Exactly solvable pieces for the spin-1 Heisenberg model on the pendant-spin pyrochlore lattice, J = (1, −1/3)

Spins 1 sit on the infinite pyrochlore lattice with one extra site hanging from every site. Its 3D cell has eight sites (A1 to A4, B1 to B4), and A2(0,−1,0) is A2 shifted by (0,−1,0) cells. Each cell's 16 bonds form two symmetry classes:
class 1, J₁ = 1: A1–A2, A1–A2(0,−1,0), A1–A3, A1–A3(−1,0,0), A1–A4, A1–A4(0,0,1), A2–A3, A2–A3(−1,1,0), A2–A4, A2–A4(0,1,1), A3–A4, A3–A4(1,0,1) (making a connected net)
class 2, J₂ = −1/3: A1–B3, A2–B2, A3–B4, A4–B1 (to the pendant sites, making dimers)
H = Σ J Sᵢ·Sⱼ counts each bond once, with ħ = 1. Bound the ground-state energy per site, e.

Decimal bounds are rounded outwards (lower ones down, upper ones up). Gaps and percentages come from the printed numbers.

Let cₖ be the mean of ⟨S·S⟩ over class k. The classes have 3/2 and 1/2 bonds per site, so e = (3/2)c₁ − (1/6)c₂. An operator inequality on a small piece, averaged over its symmetry copies, constrains c₁ and c₂ in any state. Minimizing e under such constraints gives a lower bound. A piece's sites are numbered as listed, and a sum of spins shares its letter with its quantum number.

Single bonds allow −2 ≤ c₁, c₂ ≤ 1, so e ≥ −19/6, with the optimum c = (−2, 1).

Stars.
(a) On the six-arm star {A1, A2, A3, A4, A2(0,−1,0), A3(−1,0,0), A4(0,0,1)}, K = S₂+…+S₇ and T = S₁+K give S₁·K = (1/2)T(T+1) − (1/2)K(K+1) − 1, with minimum −7 at (K, T) = (6, 5) (next −6 at (5, 4), then −5 at (4, 3)). Its six bonds of class 1 give 6c₁ ≥ −7, which the last optimum's −12 violates.
By c₂ ≤ 1 and (a), e = (1/6)(−c₂) + (1/4)(6c₁) ≥ −1/6 − 7/4 = −23/12, now at c = (−7/6, 1).

Simplices.
(b) On the tetrahedron {A1, A2, A3, A4}, T = S₁+S₂+S₃+S₄ gives S₁·S₂ + S₁·S₃ + S₁·S₄ + S₂·S₃ + S₂·S₄ + S₃·S₄ = (1/2)T(T+1) − 4, with minimum −4 at T = 0 (next −3 at 1, then −1 at 2). Its six bonds of class 1 give 6c₁ ≥ −4, which the last optimum's −7 violates.
By c₂ ≤ 1 and (b), e = (1/6)(−c₂) + (1/4)(6c₁) ≥ −1/6 − 1 = −7/6, now at c = (−2/3, 1).

Complete multipartite pieces.
(c) On the square {A1, A2, A3, A4} (opposite corners first), K = S₁+S₂, L = S₃+S₄ and T = K+L give K·L = (1/2)T(T+1) − (1/2)L(L+1) − (1/2)K(K+1), with minimum −6 at (K, L, T) = (2, 2, 0) (next −5 at (2, 2, 1)). Its four bonds of class 1 give 4c₁ ≥ −6, which the last optimum's −8/3 satisfies.
They gain nothing, as c = (−2/3, 1) still satisfies the one inequality kept for these pieces.

Pieces with weighted inner bonds.
(d) On the 7-site piece {A1, A2, A3, A4, A2(0,−1,0), A3(−1,0,0), A4(0,0,1)}, K = S₂+S₃+S₄, L = S₅+S₆+S₇, M = K+L and T = S₁+M give 2S₁·M + S₅·S₆ + S₅·S₇ + S₆·S₇ + S₂·S₃ + S₂·S₄ + S₃·S₄ = T(T+1) − M(M+1) + (1/2)L(L+1) + (1/2)K(K+1) − 8, with minimum −10 at (K, L, M, T) = (1, 1, 2, 1), (1, 2, 3, 2) and (2, 2, 4, 3) (next −9), up to swapping like groups of sites. Its twelve bonds of class 1, counted with their weights, give 18c₁ ≥ −10, which the last optimum's −12 violates.
By c₂ ≤ 1 and (d), e = (1/6)(−c₂) + (1/12)(18c₁) ≥ −1/6 − 5/6 = −1, now at c = (−5/9, 1).

Trial states give upper bounds.
Put A3, A4, B1 and B4 down and A1, A2, B2 and B3 up in every cell. Then 8 of 12 and 0 of 4 bonds are antiparallel, so c = (−1/3, 1) and e ≤ −2/3 < −0.6666.
On each antiparallel bond, with i up and j down, now apply exp(−2iθ SˣᵢSʸⱼ), and write s = sin θ, u = cos θ. These gates commute, and a partner of spin S shortens a site's mean spin by u^(2S). Summing 2S over a site's partners gives m = 8 (A1, A2, A3, A4) and 0 (B1, B2, B3, B4). With g = uᵐ⁻¹, a gated bond's ⟨S·S⟩ is multiplied by gᵢgⱼ + s(gᵢ + gⱼ), and any other's by u^(2S) for each partner that its ends don't share:
  c₁ = (1/3)u⁸ − (2/3)u¹⁴ − (4/3)su⁷
  c₂ = u⁸
At s = 0.16, c ≈ (−0.4503, 0.9015) and e ≤ −0.8257.

Each row keeps the pieces above it, except in the last column. Gaps run from the exact fractions above to the −0.8257 of the gated state, relative to its magnitude.
pieces added | inequalities kept for these pieces (the strongest for each left side) | e ≥ | gap | e ≥ from these and single bonds
single bonds | 4 | −3.1667 | 284% | −3.1667
stars | 5 | −1.9167 | 132% | −1.9167
simplices | 1 | −1.1667 | 41% | −1.1667
complete multipartite pieces | 1 | −1.1667 | 41% | −2.4167
pieces with weighted inner bonds | 20 | −1.0000 | 21% | −1.0000
The last column also rests on:
  for complete multipartite pieces, e = (1/6)(−c₂) + (3/8)(4c₁) ≥ −1/6 − 9/4 = −29/12
Of the inequalities kept in all rows together, 23 aren't printed above, as no bound in the table needs them.

So −1.0000 ≤ e ≤ −0.8257. The gated state leaves slack 0.0985 in c₂ ≤ 1 and 1.8946 in (d). Multiplied by 1/6 and 1/12, that is 9% and 91% of the gap of 0.1743. With e ≤ −0.8257, the inequalities above force −0.556 ≤ c₁ ≤ −0.439; c₂ ≥ −0.046.